Relaxation rate of a birth–death process with inflow

A count n = 0, 1, 2, … rises by one at rate b(n) = 2 (inflow) and falls by one at rate d(n) = 0.25n + 40n/(n² + 36) (decay + substrate-inhibited removal). Bound the generator's gap Δ, with no cut-off on n.

Bounds are rounded outwards (lower ones down, upper ones up), and the constant B in Hardy's inequality is rounded up. Percentages come from the printed bounds.

For any observable f, the differences f(n+1) − f(n) decay under a tridiagonal matrix whose row n is −d(n), a(n) = b(n) + d(n+1), −b(n+1). Constants drop out, so its lowest level is Δ. A positive trial vector with successive ratios v(n) gives Chen's Barta-type bound Δ ≥ inf κ(n), κ = a(n) − d(n)/v(n−1) − b(n+1)v(n).
With v = 1, κ = (n⁴ + 2n³ − 87n² − 88n + 7092)/[4(n² + 36)(n² + 2n + 37)], and runs 1.33, 1.17, 11/12, 0.660, 0.452, 0.305, 43/204, 53/340, 33/260, 0.114, 0.111, 0.114, 59/492, …. Its least value is at n = 10, so Δ ≥ 0.111.
With v = 13/10, κ = (15n⁵ − 61n⁴ + 3313n³ − 11163n² + 91828n + 253188)/[260(n² + 36)(n² + 2n + 37)], and runs 0.7311, 0.8761, 0.8936, 0.8487, 0.7926, 0.7497, 0.7262, 0.7199, 0.7269, 0.7435, …. Its least value is at n = 7, so Δ ≥ 0.719.

From π(n+1)/π(n) = b(n)/d(n+1), the equilibrium π runs 0.1996, 0.3000, 0.2400, 0.1405, 0.0689, 0.0304, 0.0126, 0.0050, …, with median 2. Hardy's inequality gives Δ ≥ 1/(4B), where B is the largest product of a tail's probability and the resistance Σ1/(πb) between it and the median. From the unrounded π, the largest on each side are 0.4996 × 1.667 for n ≤ 1 and 0.1200 × 5.643 for n ≥ 4. So Δ ≥ 1/(4 × 0.833) ≥ 0.300.

To force κ ≥ x, take p(n) = b(n+1)v(n) from the pivots p(n) = a(n) − x − b(n)d(n)/p(n−1):
n | b | d | a | p at x = 0.8, rounded down | at 0.81, up
0 | 2 | 0 | 493/148 | 2.531 | 2.522
1 | 2 | 197/148 | 4.5 | 2.648 | 2.635
2 | 2 | 2.5 | 65/12 | 2.728 | 2.71
3 | 2 | 41/12 | 79/13 | 2.772 | 2.746
4 | 2 | 53/13 | 1593/244 | 2.787 | 2.75
5 | 2 | 1105/244 | 41/6 | 2.783 | 2.73
6 | 2 | 29/6 | 479/68 | 2.77 | 2.694
7 | 2 | 343/68 | 7.2 | 2.758 | 2.646
8 | 2 | 5.2 | 381/52 | 2.756 | 2.587
9 | 2 | 277/52 | 253/34 | 2.775 | 2.513
10 | 2 | 185/34 | 4743/628 | – | 2.413
11 | 2 | 3487/628 | 23/3 | – | 2.255
12 | 2 | 17/3 | 1277/164 | – | 1.951
13 | 2 | 949/164 | 459/58 | – | 1.172
14 | 2 | 343/58 | 2801/348 | – | −2.852
As p(9) ≥ (4/3)b(10), continue with v = 4/3. Then κ(10 + j) − 0.8 ≥ (15j⁵ + 488j⁴ + 7431j³ + 55094j² + 152736j + 25616)/[240(j² + 22j + 157)(j² + 20j + 136)] ≥ 0, so Δ ≥ 0.8. The pivot −2.852 shows that a finite block has a level at or below 0.81, so Δ ≤ 0.81.

The same two tests, with x optimized:
pivots kept | tail v | Δ ≥ | Δ ≤ | width over the best upper bound | seconds
3 | 11/8 | 0.778 | 1.63 | 106% | 0.2
6 | 7/5 | 0.791 | 1.02 | 28% | 0.2
9 | 11/8 | 0.8006 | 0.861 | 7.5% | 0.2
13 | 9/7 | 0.80607 | 0.8137 | 0.95% | 0.2
16 | 11/9 | 0.806606 | 0.8077 | 0.14% | 0.2
19 | 6/5 | 0.806640 | 0.806745 | 0.013% | 0.2
22 | 7/6 | 0.806645 | 0.806653 | <0.001% | 0.2

So 0.806645 ≤ Δ ≤ 0.806653, a width of under 0.001% of the upper bound. Hardy reaches 37% of that bound, and v = 13/10 reaches 89%. The test function n has ⟨b⟩/Var n ≈ 2.00/2.19, about 1.13 times that bound (uncertified).